A Schur complement for hard-core bosons on a square antiprism

The bonds ⟨ij⟩ are 1–2, 1–3, 1–7, 1–8, 2–3, 2–4, 2–8, 3–4, 3–5, 4–5, 4–6, 5–6, 5–7, 6–7, 6–8, 7–8. N bosons, at most one to a site, have H = Σ [V nᵢnⱼ − t(bᵢ†bⱼ + bⱼ†bᵢ)]. Enclose the lowest eigenvalue E₀ for
  (a) N = 4; t = 3; V = 8
  (b) N = 4; t = 2; V = −1

Bounds, including intermediate ones, are rounded outwards (lower ones down, upper ones up). Percentages come from the rounded numbers as printed.

(a) No off-diagonal element is positive, so by Perron–Frobenius some ground state is nonnegative and has every symmetry. Up to the site permutations (1 2 3 4 5 6 7 8) and (1 3)(4 8)(5 7), the amplitudes (with their weights) are ψ₁ on 11110000 (8), ψ₂ on 11101000 (16), ψ₃ on 11100100 (8), ψ₄ on 11011000 (8), ψ₅ on 11010100 (16), ψ₆ on 11010010 (8), ψ₇ on 11001100 (4), ψ₈ on 10101010 (2). The weight w counts the configurations that share an amplitude. H is symmetric for the squared norm Σ wψ², and ⟨H⟩ = Σ wψ(Hψ)/Σ wψ². On the amplitudes, H acts as
  (Hψ)₁ = 40ψ₁ − 6ψ₂ − 6ψ₃ − 6ψ₄
  (Hψ)₂ = −3ψ₁ + 26ψ₂ − 3ψ₃ − 3ψ₄ − 6ψ₅ − 3ψ₆
  (Hψ)₃ = −6ψ₁ − 6ψ₂ + 24ψ₃ − 6ψ₅ − 6ψ₆ − 6ψ₇
  (Hψ)₄ = −6ψ₁ − 6ψ₂ + 24ψ₄ − 6ψ₅ − 6ψ₆ − 6ψ₇
  (Hψ)₅ = −6ψ₂ − 3ψ₃ − 3ψ₄ + 18ψ₅ − 6ψ₆ − 3ψ₇ − 3ψ₈
  (Hψ)₆ = −6ψ₂ − 6ψ₃ − 6ψ₄ − 12ψ₅ + 24ψ₆
  (Hψ)₇ = −12ψ₃ − 12ψ₄ − 12ψ₅ + 16ψ₇
  (Hψ)₈ = −24ψ₅ + 32ψ₈

Single out ψ₇, which has the lowest diagonal entry. Call its index a, and write Hₐₖ for the coefficient of ψₖ in (Hψ)ₐ. The block Q of the other amplitudes has no positive off-diagonal element. So for any positive vector u, it exceeds the diagonal matrix of the ratios dₖ = (Qu)ₖ/uₖ by a sum of squares. Eliminating those amplitudes then proves H ≥ E, if E is below every dₖ and Σₖ HₐₖHₖₐ/(dₖ − E) ≤ Hₐₐ − E. With u = (3, 4, 7, 7, 7, 7, 5) the ratios are 4, −5/2, 6, 6, 3/7, −24/7, −8/5, and E = −4.69 passes:
  72/(6 + 4.69) + 72/(6 + 4.69) + 36/(3/7 + 4.69) ≤ 20.5038 ≤ 16 + 4.69 = 20.69.

With u = (7, 11, 20, 20, 21, 20, 14) the ratios are −26/7, −41/11, 63/10, 63/10, 10/7, −39/10, −4, and E = −4.18 passes:
  72/(63/10 + 4.18) + 72/(63/10 + 4.18) + 36/(10/7 + 4.18) ≤ 20.1593 ≤ 16 + 4.18 = 20.18.

For an upper bound, ψ = (2, 3, 6, 6, 6, 6, 11, 4) has Hψ = (−10, −18, −24, −24, −27, −18, −40, −16) and ⟨H⟩ = (−160 − 864 − 1152 − 1152 − 2592 − 864 − 1760 − 128)/(32 + 144 + 288 + 288 + 576 + 288 + 484 + 32) = −2168/533 ≤ −4.0675. Second-order perturbation theory, Hₐₐ − Σₖ HₐₖHₖₐ/(Hₖₖ − Hₐₐ), gives 16 − 9 − 9 − 18 = −20, provably too low.

Hence −4.18 ≤ E₀ ≤ −4.0675, a gap of 0.56% of the trial energy's depth below the best unsymmetrized configuration (at 16). Numerically (uncertified) E₀ ≈ −4.0841, so the lower bound has 85% of the slack.

(b) Now
  (Hψ)₁ = −5ψ₁ − 4ψ₂ − 4ψ₃ − 4ψ₄
  (Hψ)₂ = −2ψ₁ − 8ψ₂ − 2ψ₃ − 2ψ₄ − 4ψ₅ − 2ψ₆
  (Hψ)₃ = −4ψ₁ − 4ψ₂ − 3ψ₃ − 4ψ₅ − 4ψ₆ − 4ψ₇
  (Hψ)₄ = −4ψ₁ − 4ψ₂ − 3ψ₄ − 4ψ₅ − 4ψ₆ − 4ψ₇
  (Hψ)₅ = −4ψ₂ − 2ψ₃ − 2ψ₄ − 7ψ₅ − 4ψ₆ − 2ψ₇ − 2ψ₈
  (Hψ)₆ = −4ψ₂ − 4ψ₃ − 4ψ₄ − 8ψ₅ − 3ψ₆
  (Hψ)₇ = −8ψ₃ − 8ψ₄ − 8ψ₅ − 2ψ₇
  (Hψ)₈ = −16ψ₅ − 4ψ₈

Single out ψ₂. With u = (7, 10, 10, 10, 10, 12, 9) the ratios are −115/7, −93/5, −93/5, −96/5, −19, −22, −196/9, and E = −22.1 passes:
  8/(−115/7 + 22.1) + 8/(−93/5 + 22.1) + 8/(−93/5 + 22.1) + 16/(−96/5 + 22.1) + 8/(−19 + 22.1) ≤ 14.0799 ≤ −8 + 22.1 = 14.1.

With u = (19, 28, 28, 29, 29, 34, 26) the ratios are −319/19, −132/7, −132/7, −19, −543/29, −22, −284/13, and E = −22.08 passes:
  8/(−319/19 + 22.08) + 8/(−132/7 + 22.08) + 8/(−132/7 + 22.08) + 16/(−19 + 22.08) + 8/(−543/29 + 22.08) ≤ 14.0554 ≤ −8 + 22.08 = 14.08.

For an upper bound, ψ = (3, 4, 5, 5, 5, 5, 6, 4) has Hψ = (−71, −88, −107, −107, −111, −111, −132, −96) and ⟨H⟩ = (−1704 − 5632 − 4280 − 4280 − 8880 − 4440 − 3168 − 768)/(72 + 256 + 200 + 200 + 400 + 200 + 144 + 32) = −1036/47 ≤ −22.0425. Second-order perturbation theory gives −8 − 8/3 − 8/5 − 8/5 − 16 − 8/5 ≈ −31.467, provably too low.

Hence −22.08 ≤ E₀ ≤ −22.0425, a gap of 0.22% of the trial energy's depth below the best unsymmetrized configuration (at −5). Numerically E₀ ≈ −22.0585, so the lower bound has 57% of the slack.